Exactly solvable pieces for the spin-1/2 Heisenberg model on the triangular kagome lattice with centred dodecagons, J = (1, 1, 1, 1)

Spins 1/2 sit on the infinite triangular kagome lattice with centred dodecagons. Its 2D cell has ten sites (A, B1 to B3, C1 to C6), and C4(−1,1) is C4 shifted by (−1,1) cells. Each cell's 30 bonds form four symmetry classes:
class 1, J₁ = 1: B1–C1, B1–C2, B1–C3, B1–C4, B2–C1, B2–C4(−1,1), B2–C5, B2–C6(−1,1), B3–C2(0,−1), B3–C3, B3–C5(0,−1), B3–C6 (making a connected net)
class 2, J₂ = 1: C1–C2, C1–C5, C2–C5, C3–C4, C3–C6, C4–C6 (making triangles)
class 3, J₃ = 1: A–B1, A–B1(−1,0), A–B2, A–B2(0,−1), A–B3, A–B3(−1,1) (spokes, making a connected net)
class 4, J₄ = 1: A–C1, A–C2(−1,0), A–C3, A–C4(−1,0), A–C5(0,−1), A–C6(−1,1) (spokes, making six-arm stars)
H = Σ J Sᵢ·Sⱼ counts each bond once, with ħ = 1. Bound the ground-state energy per site, e.

Decimal bounds are rounded outwards (lower ones down, upper ones up). Gaps and percentages come from the printed numbers.

Let cₖ be the mean of ⟨S·S⟩ over class k. The classes have 6/5, 3/5, 3/5 and 3/5 bonds per site, so e = (6/5)c₁ + (3/5)c₂ + (3/5)c₃ + (3/5)c₄. An operator inequality on a small piece, averaged over its symmetry copies, constrains c₁, c₂, c₃ and c₄ in any state. Minimizing e under such constraints gives a lower bound. A piece's sites are numbered as listed, and a sum of spins shares its letter with its quantum number.

Single bonds allow −3/4 ≤ c₁, c₂, c₃, c₄ ≤ 1/4, so e ≥ −9/4, with the optimum c = (−3/4, −3/4, −3/4, −3/4).

Stars.
(a) On the five-arm star {C1, A, B1, B2, C2, C5}, K = S₂+…+S₆ and T = S₁+K give S₁·K = (1/2)T(T+1) − (1/2)K(K+1) − 3/8, with minimum −7/4 at (K, T) = (5/2, 2) (next −5/4 at (3/2, 1), then −3/4 at (1/2, 0)). Its bonds 1–3, 1–4 (class 1), 1–5, 1–6 (class 2) and 1–2 (class 4) give 2c₁ + 2c₂ + c₄ ≥ −7/4, which the last optimum's −15/4 violates.
(b) On the six-arm star {B1, A, C1, C2, C3, C4, A(1,0)}, K = S₂+…+S₇ and T = S₁+K give S₁·K = (1/2)T(T+1) − (1/2)K(K+1) − 3/8, with minimum −2 at (K, T) = (3, 5/2) (next −3/2 at (2, 3/2), then −1 at (1, 1/2)). Its bonds 1–3, 1–4, 1–5, 1–6 (class 1) and 1–2, 1–7 (class 3) give 4c₁ + 2c₃ ≥ −2, which the last optimum's −9/2 violates.
(c) On the twelve-arm star {A, B1, B2, B3, C1, C3, B1(−1,0), B2(0,−1), C2(−1,0), C4(−1,0), C5(0,−1), B3(−1,1), C6(−1,1)}, K = S₂+…+S₁₃ and T = S₁+K give S₁·K = (1/2)T(T+1) − (1/2)K(K+1) − 3/8, with minimum −7/2 at (K, T) = (6, 11/2) (next −3 at (5, 9/2), then −5/2 at (4, 7/2)). Its six class-3 and six class-4 bonds give 6c₃ + 6c₄ ≥ −7/2, which the last optimum's −9 violates.
By (a), (b) and (c), e = (3/10)(2c₁ + 2c₂ + c₄) + (3/20)(4c₁ + 2c₃) + (1/20)(6c₃ + 6c₄) ≥ −21/40 − 3/10 − 7/40 = −1, now at c = (−3/8, −1/3, −1/4, −1/3).

Simplices.
(d) On the triangle {B1, C1, C2}, T = S₁+S₂+S₃ gives S₁·S₂ + S₁·S₃ + S₂·S₃ = (1/2)T(T+1) − 9/8, with minimum −3/4 at T = 1/2 (next 3/4 at 3/2). Its bonds 1–2, 1–3 (class 1) and 2–3 (class 2) give 2c₁ + c₂ ≥ −3/4, which the last optimum's −13/12 violates.
(e) The triangle {A, B2, C1} has the levels of (d). Its bonds 2–3 (class 1), 1–2 (class 3) and 1–3 (class 4) give c₁ + c₃ + c₄ ≥ −3/4, which the last optimum's −23/24 violates.
(f) The triangle {C1, C2, C5} has the levels of (d). Its three bonds of class 2 give 3c₂ ≥ −3/4, which the last optimum's −1 violates.
By (d), (e) and (f), e = (3/10)(2c₁ + c₂) + (3/5)(c₁ + c₃ + c₄) + (1/10)(3c₂) ≥ −9/40 − 9/20 − 3/40 = −3/4, now at c = (−1/4, −1/4, −1/3, −1/6).

Complete multipartite pieces gain nothing, as c = (−1/4, −1/4, −1/3, −1/6) still satisfies all 4 inequalities kept for these pieces, which aren't listed here.

Pieces with weighted inner bonds.
(g) On the three-triangle windmill {B1, A, C3, C1, C2, C4, A(1,0)}, K = S₂+S₃, L = S₄+S₅, M = S₆+S₇, N = K+L+M and T = S₁+N give 2S₁·N + S₆·S₇ + S₄·S₅ + S₂·S₃ = T(T+1) − N(N+1) + (1/2)M(M+1) + (1/2)L(L+1) + (1/2)K(K+1) − 3, with minimum −13/4 at (K, L, M, N, T) = (0, 0, 1, 1, 1/2), (0, 1, 1, 2, 3/2) and (1, 1, 1, 3, 5/2) (next −9/4), up to swapping like groups of sites. Its bonds 1–3, 1–4, 1–5, 1–6 (class 1), 4–5 (class 2), 1–2, 1–7 (class 3) and 2–3, 6–7 (class 4), counted with their weights, give 8c₁ + c₂ + 4c₃ + 2c₄ ≥ −13/4, which the last optimum's −47/12 violates.
The new optimum also rests on a piece of an earlier kind.
(h) The six-arm star {A, C1, C3, C2(−1,0), C4(−1,0), C5(0,−1), C6(−1,1)} has the levels of (b). Its six bonds of class 4 give 6c₄ ≥ −2, which the last optimum's −1 satisfies.
By (h), (f) and (g), e = (1/20)(6c₄) + (3/20)(3c₂) + (3/20)(8c₁ + c₂ + 4c₃ + 2c₄) ≥ −1/10 − 9/80 − 39/80 = −7/10, now at c = (−7/36, −1/4, −7/36, −1/3).

Trial states give upper bounds.
Point the spins in a plane, with A at 0°, B1 at 60°, B2 at 300°, B3 at 300°, C1 at 180°, C2 at 300°, C3 at 180°, C4 at 300°, C5 at 60°, C6 at 60°, and turn them by 120° and 240° per cell along the two axes. Then c₁ = (1/4)cos 120°, c₂ = (1/4)cos 120°, c₃ = (1/4)cos 60° and c₄ = (1/4)cos 180°, so e ≤ −3/10 = −0.3.
Put B2, B3, C1, C2, C3 and C4 down and A, B1, C5 and C6 up in every cell. Then 8 of 12, 4 of 6, 4 of 6 and 4 of 6 bonds are antiparallel, so c = (−1/12, −1/12, −1/12, −1/12) and e ≤ −1/4 = −0.25.
On each antiparallel bond, with i up and j down, now apply exp(−2iθ SˣᵢSʸⱼ), and write s = sin θ, u = cos θ. These gates commute, and a partner of spin S shortens a site's mean spin by u^(2S). Summing 2S over a site's partners gives m = 8 (A), 4 (B1, B2, B3, C5, C6) and 3 (C1, C2, C3, C4). With g = uᵐ⁻¹, a gated bond's ⟨S·S⟩ is multiplied by gᵢgⱼ + s(gᵢ + gⱼ), and any other's by u^(2S) for each partner that its ends don't share:
  c₁ = (1/12)u³ − (1/12)u⁵ − (1/12)u⁶ − (1/12)su² − (1/4)su³
  c₂ = (1/12)u² − (1/6)u⁵ − (1/6)su² − (1/6)su³
  c₃ = (1/12)u⁸ − (1/6)u¹⁰ − (1/6)su³ − (1/6)su⁷
  c₄ = (1/12)u⁸ − (1/6)u⁹ − (1/6)su² − (1/6)su⁷
At s = 0.32, c ≈ (−0.1450, −0.1456, −0.1249, −0.1328) and e ≤ −0.4159.
Or isolate the bond {A, B1} and the braced squares {C1, C5, B2, C2} and {C3, C6, B3, C4}, repeated in every cell. Rotation-averaged ground states make all other bonds vanish. On {C1, C5, B2, C2}, K = S₃+S₄ and T = S₁+S₂+K give S₁·S₂ + S₁·K + S₂·K = (1/2)T(T+1) − (1/2)K(K+1) − 3/4, with minimum −7/4 at (K, T) = (1, 0). So e ≤ (−3/4 − 2 × 7/4)/10 = −17/40 = −0.425.

Each row keeps the pieces above it, except in the last column. Gaps run from the exact fractions above to the −17/40 of the product of pieces, relative to its magnitude.
pieces added | inequalities kept for these pieces (the strongest for each left side) | e ≥ | gap | e ≥ from these and single bonds
single bonds | 8 | −2.2500 | 429% | −2.2500
stars | 24 | −1.0000 | 135% | −1.0000
simplices | 3 | −0.7500 | 76% | −0.7500
complete multipartite pieces | 4 | −0.7500 | 76% | −1.5000
pieces with weighted inner bonds | 114 | −0.7000 | 65% | −0.7027
The last column also rests on:
  2c₁ + 2c₄ ≥ −2, from equal weights on the square {A, B1, C1, C3} (opposite corners first)
  2c₁ + 2c₃ ≥ −2, from equal weights on the square {A, C1, B1, B2} (opposite corners first)
  c₁ + c₂ + c₃ + c₄ ≥ −2, from equal weights on the square {A, C2, B1, C1} (opposite corners first)
  2c₁ + 2c₂ ≥ −2, from equal weights on the square {B1, C5, C1, C2} (opposite corners first)
  2c₁ + 5c₂ + c₃ + 2c₄ ≥ −5/2, from weights 2 (1–2, 1–3, 1–4, 1–5) and 1 (2–3, 4–5) on the bow tie {C1, A, B1, C2, C5}
  2c₁ + 3c₃ + 9c₄ ≥ −4, from weights 3 (1–2, 1–3, 1–4, 1–5) and 1 (3–4, 3–5) on the 5-site piece {A, C2(−1,0), B1, C1, C3}
  6c₁ + 4c₂ + 2c₄ ≥ −3, from weights 2 (1–2, 1–3, 1–4, 1–5, 1–6) and 1 (3–4, 5–6) on the 6-site piece {C1, A, B1, C2, B2, C5}
  for complete multipartite pieces, e = (3/20)(2c₁ + 2c₄) + (3/20)(2c₁ + 2c₃) + (3/10)(c₁ + c₂ + c₃ + c₄) + (3/20)(2c₁ + 2c₂) ≥ −3/10 − 3/10 − 3/5 − 3/10 = −3/2
  for pieces with weighted inner bonds, e = (204/2345)(2c₁ + 5c₂ + c₃ + 2c₄) + (9/469)(2c₁ + 3c₃ + 9c₄) + (6/469)(6c₁ + 4c₂ + 2c₄) + (267/2345)(8c₁ + c₂ + 4c₃ + 2c₄) ≥ −102/469 − 36/469 − 18/469 − 3471/9380 = −6591/9380
Of the inequalities kept in all rows together, 130 aren't printed above, as no bound in the table needs them.

So −0.7000 ≤ e ≤ −0.4250. With e ≤ −17/40, single bonds and the lettered inequalities force −0.500 ≤ c₁ ≤ 0.063; c₂ ≥ −0.250; c₄ ≥ −0.334.

Varying J₂ alone also uses:
  12c₁ + 6c₃ + 4c₄ ≥ −5, from weights 3 (1–2, 1–3, 1–4, 1–5, 1–6, 1–7) and 1 (2–3, 2–4, 5–6, 5–7) on the 7-site piece {B1, A, C1, C3, A(1,0), C2, C4}
The bound is then a broken line:
J₂ | optimal c | e ≥
0 to 1/4 | (−5/18, −5/36, −1/18, −1/3) | −17/30 − (1/12)J₂
1/4 to 2 | (−7/36, −1/4, −7/36, −1/3) | −11/20 − (3/20)J₂